Handy–Bessis bounds for the potential −0.4x³ + 1.6x on 0 < x < 2

A particle is held in 0 < x < 2 by hard walls, where ψ = 0. It has H = p² + V, with V = −0.4x³ + 1.6x and ħ = 2m = 1. Bound the lowest level, E₀.

Bounds, including derived ones, are rounded outwards (lower ones down, upper ones up). Widths come from the printed numbers.

The lowest state has no node, so μₜ = ∫xᵗψ dx are the moments of a positive measure. For a test function h, (H − E)h = R with
  R = −h″ + (−0.4x³ + 1.6x − E)h.
At E = E₀, ∫Rψ dx = −σ₋h(0) − σ₊h(2), where σ₋ = |ψ′| at x = 0 and σ₊ = |ψ′| at x = 2. Taking h = xᵗ gives
  −0.4μₜ₊₃ + 1.6μₜ₊₁ − Eμₜ − t(t − 1)μₜ₋₂ + σ₋δₜ₀ + σ₊·2ᵗ = 0
With μ₀ = 1, in terms of E, μ₁, μ₂, μ₃ and μ₄,
  σ₊ = 0.5Eμ₁ − 0.8μ₂ + 0.2μ₄
  σ₋ = E − 1.6μ₁ − 0.5Eμ₁ + 0.8μ₂ + 0.4μ₃ − 0.2μ₄
  μ₅ = −5 + 5Eμ₁ − 8μ₂ − 2.5Eμ₂ + 4μ₃ + 2μ₄
  μ₆ = −15μ₁ + 10Eμ₁ − 16μ₂ − 2.5Eμ₃ + 8μ₄

Their Hankel matrix must be positive, also when weighted by 2x − x². For instance,
  μ₃μ₅ − μ₄² = −5μ₃ + 5Eμ₁μ₃ − 8μ₂μ₃ − 2.5Eμ₂μ₃ + 4μ₃² + 2μ₃μ₄ − μ₄² ≥ 0
Where that fails, some h has R > 0 and is not negative at a wall, which the integral above forbids at E₀. At E = 3,
  h = x³ − 2000x² + 4000x + 50
  h″ = 6x − 4000
  R = −0.4x⁶ + 800x⁵ − 1598.4x⁴ − 3223x³ + 12400x² − 11926x + 3850
R is positive for 0 < x < 2, with minimum 200 at x ≈ 0.783. As h > 0 too, the local energy E + R/h exceeds E, and E₀ > 3 (Barta).
At E = 3.44,
  h = −x⁵ + 10x⁴ − 27.4x³ − 8x² + 61.6x + 0.1
  h″ = −20x³ + 120x² − 164.4x − 16
  R = 0.4x⁸ − 4x⁷ + 9.36x⁶ + 22.64x⁵ − 102.88x⁴ + 101.416x³ + 6.08x² − 47.344x + 15.656
R is positive for 0 < x < 2, with minimum 0.079 at x ≈ 0.631. Also h > 0, so E₀ > 3.44.
At E = 3.64,
  h = x⁵ − 40x⁴ + 146x³ − 2x² − 276x + 0.1
  h″ = 20x³ − 480x² + 876x − 4
  R = −0.4x⁸ + 16x⁷ − 56.8x⁶ − 66.84x⁵ + 489.6x⁴ − 554.68x³ + 45.68x² + 128.8x + 3.636
R is positive for 0 < x < 2, with minimum 0.30 at x ≈ 1.17. Here h(0) = 0.1 and h(2) = 0.1, and h changes sign at x ≈ 3.62×10⁻⁴ and just inside the wall. Kept only where h < 0, so that hR < 0, the test function is a trial state of energy below E, so E₀ < 3.64.
The table has the best bounds found as more moments are used, each with an exactly checked h. Diagonalization guides the search for E. The interval's width is relative to the first excitation energy, E₁ − E₀ ≈ 7.22.

moments up to | matrix size | E₀ | width | seconds
x⁴ | 3 | ≥ −0.1 | — | 0.04
x⁶ | 4 | ≥ 3.19 | — | 0.04
x⁸ | 5 | [3.457, 3.61] | 0.021 | 0.06
x¹⁰ | 6 | [3.499, 3.5113] | 0.0017 | 0.07
x¹² | 7 | [3.50733, 3.50746] | 1.8×10⁻⁵ | 0.08
x¹⁴ | 8 | [3.5073992, 3.5074037] | 6.2×10⁻⁷ | 0.1
x¹⁶ | 9 | [3.50740096, 3.50740109] | 1.8×10⁻⁸ | 0.1

With moments up to x⁸: without the matrix weighted by 2x − x², only E₀ ≥ −0.5 is found.

E₀ is concave in the coefficient of x³ in V, with slope ⟨x³⟩. The same method gives E₀ ≥ 3.3685727 at −0.5 and E₀ ≥ 3.6420641 at −0.3. The chords to E₀ ≤ 3.50740109 at −0.4 put ⟨x³⟩ in [1.346, 1.389], and diagonalization gives 1.367.

Let E* be the lowest level for V = −0.4x³ + 0.8x. With test functions h,
  R = −h″ + (−0.4x³ + 0.8x − E)h
  −0.4μₜ₊₃ + 0.8μₜ₊₁ − Eμₜ − t(t − 1)μₜ₋₂ + σ₋δₜ₀ + σ₊·2ᵗ = 0
  σ₊ = 0.5Eμ₁ − 0.4μ₂ + 0.2μ₄
  σ₋ = E − 0.8μ₁ − 0.5Eμ₁ + 0.4μ₂ + 0.4μ₃ − 0.2μ₄
  μ₅ = −5 + 5Eμ₁ − 4μ₂ − 2.5Eμ₂ + 2μ₃ + 2μ₄
At E = 2.3,
  h = −x³ − 40x² + 84x + 1
  h″ = −6x − 80
  R = 0.4x⁶ + 16x⁵ − 34.4x⁴ − 30.1x³ + 159.2x² − 186.4x + 77.7
R is positive for 0 < x < 2, with minimum 0.93 at x ≈ 1.20. Also h > 0, so E* > 2.3.
At E = 2.84,
  h = −x⁵ − 10x⁴ + 54x³ − 6x² − 108x + 0.1
  h″ = −20x³ − 120x² + 324x − 12
  R = 0.4x⁸ + 4x⁷ − 22.4x⁶ − 2.76x⁵ + 114.8x⁴ − 138.2x³ + 50.64x² − 17.2x + 11.716
R is positive for 0 < x < 2, with minimum 0.37 at x ≈ 0.891. Here h(0) = 0.1 and h(2) = 0.1, and h changes sign at x ≈ 9.26×10⁻⁴ and just inside the wall, so E* < 2.84.
Moments up to x¹⁶ put E* in [2.70381734, 2.70381797], and E* − E₀ in [−0.80358375, −0.80358299].